Proving the ground-state spin of an octahedral d⁷ complex as the hopping varies

The cluster has seven orbitals and 11 electrons, with model parameters in eV:
- ion A: orbitals xz, yz, xy, z² and x²−y² at ε = −12.8, with z² and x²−y² raised by 1.5; U = 4, J = 0.8
- ligand L: orbitals z² and x²−y² at ε = 0; no interaction
Each atom has Σ εᵢnᵢ + U Σ nᵢ↑nᵢ↓, plus Kanamori's (U − 5J/2)nᵢnⱼ − 2J Sᵢ·Sⱼ + J(c†ᵢ↑c†ᵢ↓cⱼ↓cⱼ↑ + h.c.) for each pair of its orbitals. The hopping −t Σσ (c†ᵢσ cⱼσ + h.c.) has t = 2.55 for A(z²)–L(z²) and A(x²−y²)–L(x²−y²). Ligand orbitals are named after the d orbitals whose symmetry they share.

Let H(λ) be this Hamiltonian with every hopping multiplied by λ. E(S) is the finite model's lowest energy with 11 electrons and total spin S. Which spin is lowest at each point of 0.6 ≤ λ ≤ 1.2?

Lower bounds are rounded down, intervals where the spin is proved are rounded inwards, and those that contain a crossing outwards. Percentages come from the printed intervals.

Values on a grid prove nothing in between, but each E is a minimum of functions linear in λ, and so is concave. It therefore lies above the chord through any two lower bounds, between their points, and below the straight line ⟨H(λ)⟩ of any one trial state, whose slope is that state's hopping energy per unit λ. The lower bounds below come from verified Cholesky factorizations (the numbers of multiplets are 112 for S = 1/2 and 35 for S = 3/2; 0.07 s in all), and the lines from the lowest state at each point, rounded upwards.

λ | E(1/2) ≥ | line above E(1/2) | E(3/2) ≥ | line above E(3/2)
0.6 | −42.0840 | −39.3547 − 4.5486λ | −42.5884 | −41.1189 − 2.449λ
0.83 | −43.2236 | −38.817 − 5.309λ | −43.2252 | −40.6868 − 3.0582λ
0.85 | −43.3304 | −38.7726 − 5.3618λ | −43.2868 | −40.6492 − 3.1029λ
1.2 | −45.3404 | −38.065 − 6.0627λ | −44.4891 | −40.0262 − 3.7189λ

The lines above E(1/2) from λ = 0.85 and 1.2 meet at λ ≈ 1.00956, at a height of −44.1857. The rival chord, under E(3/2), is at −43.8349 there and clears both ends too, so S = 1/2 on that whole interval. Between λ = 0.6 and 0.83, the chord under E(1/2) minus the line −41.1189 − 2.449λ above E(3/2) goes from 0.5043 to −0.07203, which gives S = 3/2 from 0.6 up to 0.801. Between λ = 0.85 and 0.83, the chord under E(3/2) minus the line −38.7726 − 5.3618λ above E(1/2) goes from 0.04333 to −0.002306, which gives S = 1/2 from 0.85 down to 0.832. The points were chosen one at a time, each near the middle of a long stretch that was still open. Using every interval's chords and the lines from its two ends, they decide this much:

point added | proved | share of the range left open
0.6 and 1.2 | S = 3/2 on (0.6, 0.769); S = 1/2 on (0.906, 1.2) | 23%
0.85 | S = 3/2 on (0.6, 0.8267); S = 1/2 on (0.8332, 1.2) | 1.1%
0.83 | S = 3/2 on (0.6, 0.83066); S = 1/2 on (0.83078, 1.2) | 0.020%

The quartet and the doublet cross somewhere in 0.83066 ≤ λ ≤ 0.83078. At λ = 0.83 their lines' slopes are −3.0582 and −5.309, so raising λ favours the doublet.